Two-electron density-matrix bounds for YCH₂⁺, (6e, 8o)

The model geometry is planar C2v, with these bond lengths in Å: Y–C 2.01; each C–H 1.11. Angle: H1–C–H2 111°. H is the Coulomb Hamiltonian of 6 electrons in the 8 natural orbitals of a ¹A₁ CASSCF/def2-SVP (core potential on Y) solution, with 6 inner orbitals (4 a₁, 1 b₁, 1 b₂) kept full. This finite model is defined by its integrals in double precision, and its lower bounds say nothing about the continuum.

Orbitals (C2v labels; main atomic weights; outer means beyond the valence shells):
1 (b₂): σ(C–H); C 2p 55%, H 1s 41%
2 (a₁): σ(Y–C); C 2p 44%, Y 4d 26%
3 (b₁): π(Y–C); C 2p 53%, Y 4d 46%
4 (b₁): π*(Y–C); Y 4d 50%, C 2p 46%
5 (a₁): σ*(Y–C); Y 4d 31%, Y 5s 22%, C 2p 18%, non-valence 16%
6 (b₂): σ*(C–H); H 1s 49%, C 2p 41%
7 (a₁): partly outer
8 (a₂): outer C d

The determinant Φ with occupations |22200000⟩ lies at −76.5520 hartree. E is H's lowest singlet eigenvalue, in millihartree (mEh) from there, and −E will be called the correlation energy. How closely does each positivity condition bound E, and what does it forbid?

Energy bounds are rounded outwards (lower ones down, upper ones up). The gaps and percentages that follow come from the printed numbers, and are rounded down where marked ≥.

⟨H⟩ is linear in the one- and two-electron density matrices (the moments), so its minimum under conditions that every state obeys is a lower bound, here certified in interval arithmetic. The minimizing moments are called the optimum. With annihilators a, occupations n = a†a and their total N, ⟨B†B⟩ ≥ 0 for any linear combination B of monomials aa (D), a†a† (Q) or a†a (G). For aaa (T1) or a†aa (T2), the three-electron terms cancel in ⟨B†B + BB†⟩ ≥ 0. The moments are spin-invariant, and obey the sum rules ⟨X(N − 6)⟩ = ⟨XS_z⟩ = 0 for X = 1 or a†a. So the 6 electrons form 6 singlet and 9 triplet pairs, and the 10 holes 15 and 30. The 319 distinct moments fill blocks of these sizes.
operators | A₁ | A₂ | B₁ | B₂
D, Q, spin 0 | 13 | 7 | 8 | 8
D, Q, spin 1 | 5 | 7 | 8 | 8
G, spin 0 | 18 | 14 | 16 | 16
G, spin 1 | 18 | 14 | 16 | 16
T1, spin 1/2 | 43 | 41 | 42 | 42
T1, spin 3/2 | 11 | 17 | 14 | 14
T2, spin 1/2 | 132 | 124 | 128 | 128
T2, spin 3/2 | 54 | 58 | 56 | 56

H couples Φ by V = 122 mEh to a function with occupations |22020000⟩ that lies Δ = 554 above it, so those two alone reach about Δ/2 − √(V² + Δ²/4) = −26. Full CI (318 ¹A₁ functions) gives a state Ψ with the leading weights |22200000⟩ 0.932, |22020000⟩ 0.025, |21111000⟩ 0.017, |20202000⟩ 0.0079, |11201100⟩ 0.0034, |02200200⟩ 0.0033 and occupations 1.981, 1.956, 1.923, 0.076, 0.040, 0.016, 0.006, 0.003. Ψ proves E ≤ −92.025 and is numerically exact, so a lower bound's gap to that is its own slack. Among cheaper upper bounds, CISD (41 functions) gives −87.0, CISDT (124 functions) gives −87.7 and CISDTQ (244 functions) gives −91.964.

In the ladder, Pauli caps each spin orbital at one electron. An eigenvalue is the least value of a condition's mean square over B with coefficients of norm 1, and the last column has those below −10⁻⁵ of the next two conditions, at each optimum.
conditions | E ≥ | gap | gap over −E | seconds | eigenvalues
D | −1092 | 999.975 | 1087% | 0.07 | Q −1.9, G −5.7
D+Pauli | −818 | 725.975 | 789% | 0.06 | Q −1.0, G −2.5
DQ | −436 | 343.975 | 374% | 0.08 | G −0.96, T1 −0.22
DG | −102.97 | 10.945 | 12% | 0.1 | Q −0.026, T1 −0.025
DQG | −100.71 | 8.685 | 9.4% | 0.1 | T1 −0.0052, T2 −0.0076
DQG+T1 | −97.10 | 5.075 | 5.5% | 0.3 | T2 −0.0029
DQG+T2 | −92.533 | 0.508 | 0.55% | 1.4 | T1 −0.00004
DQG+T1+T2 | −92.532 | 0.507 | 0.55% | 2.3 | –

D alone lets orbital 1 [σ(C–H)] hold 2.87 electrons, and Pauli closes 27% of the D gap.

The D+Pauli optimum violates Q, for example on orbital 1 [σ(C–H)]. For B = a†₁↑a†₁↓, B†B = (1−n₁↑)(1−n₁↓) = 1 − n₁↑ − n₁↓ + n₁↑n₁↓ has the mean 0.005 in Ψ, but −0.988 in that optimum. In all, Q closes 53% of the D+Pauli gap. Imposing this inequality alone gives E ≥ −703, or 30% of the gain from Q.

The DQ optimum violates G, for example on orbitals 2 [σ(Y–C)], 3 [π(Y–C)], 4 [π*(Y–C)] and 5 [σ*(Y–C)]. Take B₁ = a†₄↑a₃↑, B₂ = a†₃↓a₄↓ and B₃ = a†₂↑a₅↑.
rounded mean of | Ψ | DQ
B₁†B₁ = n₃↑(1−n₄↑) = n₃↑ − n₃↑n₄↑ | 0.960 | 0.889
B₂†B₂ = (1−n₃↓)n₄↓ = n₄↓ − n₃↓n₄↓ | 0.036 | 0.102
B₃†B₃ = (1−n₂↑)n₅↑ = n₅↑ − n₂↑n₅↑ | 0.019 | 0.098
B₁†B₂ = a†₃↑a₄↑a†₃↓a₄↓ = a†₃↑a†₃↓a₄↓a₄↑ | −0.158 | −0.328
B₁†B₃ = a†₃↑a₄↑a†₂↑a₅↑ = −a†₂↑a†₃↑a₅↑a₄↑ | −0.048 | −0.299
B₂†B₃ = a†₄↓a₃↓a†₂↑a₅↑ = −a†₂↑a†₄↓a₅↑a₃↓ | 0.013 | 0.000
For B = B₁ + 2B₂ + 2B₃, the last column gives ⟨B†B⟩ = 0.889 + 4×0.102 + 4×0.098 − 4×0.328 − 4×0.299 + 8×0.000 = −0.819, against 0.460 in Ψ. In all, G closes 97% of the DQ gap. Imposing this 3×3 block alone gives E ≥ −407, or 8.6% of the gain from G. All of G on these 4 orbitals gives E ≥ −287.2, or 44% of that gain.

The DG optimum violates Q, for example on orbitals 2 [σ(Y–C)], 3 [π(Y–C)] and 4 [π*(Y–C)]. Take B₁ = a†₄↑a†₄↓, B₂ = a†₃↑a†₃↓ and B₃ = a†₂↑a†₂↓.
rounded mean of | Ψ | DG
B₁†B₁ = (1−n₄↑)(1−n₄↓) = 1 − n₄↑ − n₄↓ + n₄↑n₄↓ | 0.952 | 0.950
B₂†B₂ = (1−n₃↑)(1−n₃↓) = 1 − n₃↑ − n₃↓ + n₃↑n₃↓ | 0.028 | 0.032
B₃†B₃ = (1−n₂↑)(1−n₂↓) = 1 − n₂↑ − n₂↓ + n₂↑n₂↓ | 0.010 | 0.011
B₁†B₂ = a₄↓a₄↑a†₃↑a†₃↓ = a†₃↑a†₃↓a₄↓a₄↑ | −0.158 | −0.175
B₁†B₃ = a₄↓a₄↑a†₂↑a†₂↓ = a†₂↑a†₂↓a₄↓a₄↑ | −0.026 | −0.046
B₂†B₃ = a₃↓a₃↑a†₂↑a†₂↓ = a†₂↑a†₂↓a₃↓a₃↑ | 0.006 | −0.003
For B = B₁ + 4B₂ + 3B₃, the last column gives ⟨B†B⟩ = 0.950 + 16×0.032 + 9×0.011 − 8×0.175 − 6×0.046 − 24×0.003 = −0.187, against 0.214 in Ψ. In all, Q closes 21% of the DG gap. Imposing this 3×3 block alone gives E ≥ −102.75, or 9.7% of the gain from Q. All of Q on these 3 orbitals gives E ≥ −102.74, or 10% of that gain.

The DQG optimum violates T1, for example on orbitals 2 [σ(Y–C)], 3 [π(Y–C)], 4 [π*(Y–C)] and 5 [σ*(Y–C)]. Take B₁ = a₅↑a₄↑a₃↓ and B₂ = a₅↓a₅↑a₂↑ (braces are anticommutators).
rounded mean of | Ψ | DQG
{B₁†, B₁} = n₃↓n₄↑n₅↑ + (1−n₃↓)(1−n₄↑)(1−n₅↑) = 1 − n₃↓ − n₄↑ − n₅↑ + n₃↓n₄↑ + n₃↓n₅↑ + n₄↑n₅↑ | 0.0069 | 0.0072
{B₂†, B₂} = n₂↑n₅↑n₅↓ + (1−n₂↑)(1−n₅↑)(1−n₅↓) | 0.0027 | 0.0013
{B₁†, B₂} = −[n₅↑ + (1−n₅↑)]a†₃↓a†₄↑a₅↓a₂↑ = −a†₃↓a†₄↑a₅↓a₂↑ | −0.0019 | −0.0051
In the last column the cross term's size exceeds the Cauchy–Schwarz limit √(0.0072×0.0013) = 0.0031. For B = B₁ + 2B₂, ⟨B†B + BB†⟩ = 0.0072 + 4×0.0013 − 4×0.0051 = −0.0080, against 0.0101 in Ψ. In all, T1 closes 42% of the DQG gap. Imposing this 2×2 block alone gives E ≥ −100.65, or 1.7% of the gain from T1. All of T1 on these 4 orbitals gives E ≥ −100.33, or 11% of that gain.

The DQG optimum violates T2, for example on orbitals 2 [σ(Y–C)], 3 [π(Y–C)], 4 [π*(Y–C)] and 5 [σ*(Y–C)]. Take B₁ = a†₂↓a₃↑a₂↑ and B₂ = a†₄↓a₅↑a₂↑.
rounded mean of | Ψ | DQG
{B₁†, B₁} = n₂↑(1−n₂↓)n₃↑ + (1−n₂↑)n₂↓(1−n₃↑) = n₂↓ − n₂↑n₂↓ + n₂↑n₃↑ − n₂↓n₃↑ | 0.0073 | 0.0076
{B₂†, B₂} = n₂↑(1−n₄↓)n₅↑ + (1−n₂↑)n₄↓(1−n₅↑) | 0.0013 | 0.0004
{B₁†, B₂} = [n₂↑ + (1−n₂↑)]a†₃↑a†₄↓a₅↑a₂↓ = a†₃↑a†₄↓a₅↑a₂↓ | 0.0019 | 0.0051
In the last column the cross term's size exceeds the Cauchy–Schwarz limit √(0.0076×0.0004) = 0.0017. For B = B₁ − 2B₂, ⟨B†B + BB†⟩ = 0.0076 + 4×0.0004 − 4×0.0051 = −0.0112, against 0.0049 in Ψ. In all, T2 closes 94% of the DQG gap. Imposing this 2×2 block alone gives E ≥ −100.63, or 1.0% of the gain from T2. All of T2 on these 4 orbitals gives E ≥ −100.08, or 7.7% of that gain.

The DQG+T1 optimum violates T2, for example on orbitals 1 [σ(C–H)], 2 [σ(Y–C)], 4 [π*(Y–C)] and 5 [σ*(Y–C)]. Take B₁ = a†₄↓a₄↑a₂↑, B₂ = a†₅↓a₅↑a₂↑ and B₃ = a†₁↓a₂↑a₁↑.
rounded mean of | Ψ | DQG+T1
{B₁†, B₁} = n₂↑n₄↑(1−n₄↓) + (1−n₂↑)(1−n₄↑)n₄↓ = n₄↓ + n₂↑n₄↑ − n₂↑n₄↓ − n₄↑n₄↓ | 0.0126 | 0.0136
{B₂†, B₂} = n₂↑n₅↑(1−n₅↓) + (1−n₂↑)(1−n₅↑)n₅↓ | 0.0021 | 0.0024
{B₃†, B₃} = n₁↑(1−n₁↓)n₂↑ + (1−n₁↑)n₁↓(1−n₂↑) | 0.0030 | 0.0014
{B₁†, B₂} = [n₂↑ + (1−n₂↑)]a†₄↑a†₅↓a₅↑a₄↓ = a†₄↑a†₅↓a₅↑a₄↓ | −0.0042 | −0.0057
{B₁†, B₃} = −[n₂↑ + (1−n₂↑)]a†₁↓a†₄↑a₄↓a₁↑ = −a†₁↓a†₄↑a₄↓a₁↑ | −0.0004 | −0.0013
{B₂†, B₃} = −[n₂↑ + (1−n₂↑)]a†₁↓a†₅↑a₅↓a₁↑ = −a†₁↓a†₅↑a₅↓a₁↑ | −0.0006 | −0.0014
For B = B₁ + 2B₂ + 2B₃, the last column gives ⟨B†B + BB†⟩ = 0.0136 + 4×0.0024 + 4×0.0014 − 4×0.0057 − 4×0.0013 − 8×0.0014 = −0.0104, against 0.0098 in Ψ. In all, T2 closes 90% of the DQG+T1 gap. Imposing this 3×3 block alone gives E ≥ −96.95, or 3.3% of the gain from T2. All of T2 on these 4 orbitals gives E ≥ −96.94, or 3.5% of that gain.

The optima's moments, here and above, are uncertified. In this selection, n with no arrow counts both spins, and S is an orbital's spin.
rounded mean of | Ψ | DQG+T1+T2 | DQG+T1 | DQG | DQ
n₁ | 1.981 | 1.981 | 1.980 | 1.979 | 1.823
n₂ | 1.956 | 1.954 | 1.950 | 1.951 | 1.794
n₃ | 1.923 | 1.922 | 1.915 | 1.912 | 1.777
n₄ | 0.076 | 0.076 | 0.084 | 0.083 | 0.204
n₅ | 0.040 | 0.041 | 0.044 | 0.044 | 0.196
n₆ | 0.016 | 0.016 | 0.017 | 0.019 | 0.165
n₇ | 0.006 | 0.006 | 0.007 | 0.008 | 0.023
n₈ | 0.003 | 0.003 | 0.004 | 0.004 | 0.016
a†₄↑a†₄↓a₃↓a₃↑ | −0.158 | −0.159 | −0.164 | −0.169 | −0.328
a†₅↑a†₅↓a₂↓a₂↑ | −0.092 | −0.094 | −0.096 | −0.097 | −0.281
a†₆↑a†₆↓a₁↓a₁↑ | −0.060 | −0.060 | −0.064 | −0.072 | −0.248
S₂·S₅ | −0.013 | −0.013 | −0.014 | −0.014 | −0.003
S₃·S₄ | −0.012 | −0.012 | −0.012 | −0.011 | −0.001

So −92.532 ≤ E ≤ −92.025. CISD provably holds at least 87.0/100.71 ≥ 86.3% of the correlation energy by DQG, and 87.0/92.532 ≥ 94.0% by DQG+T1+T2.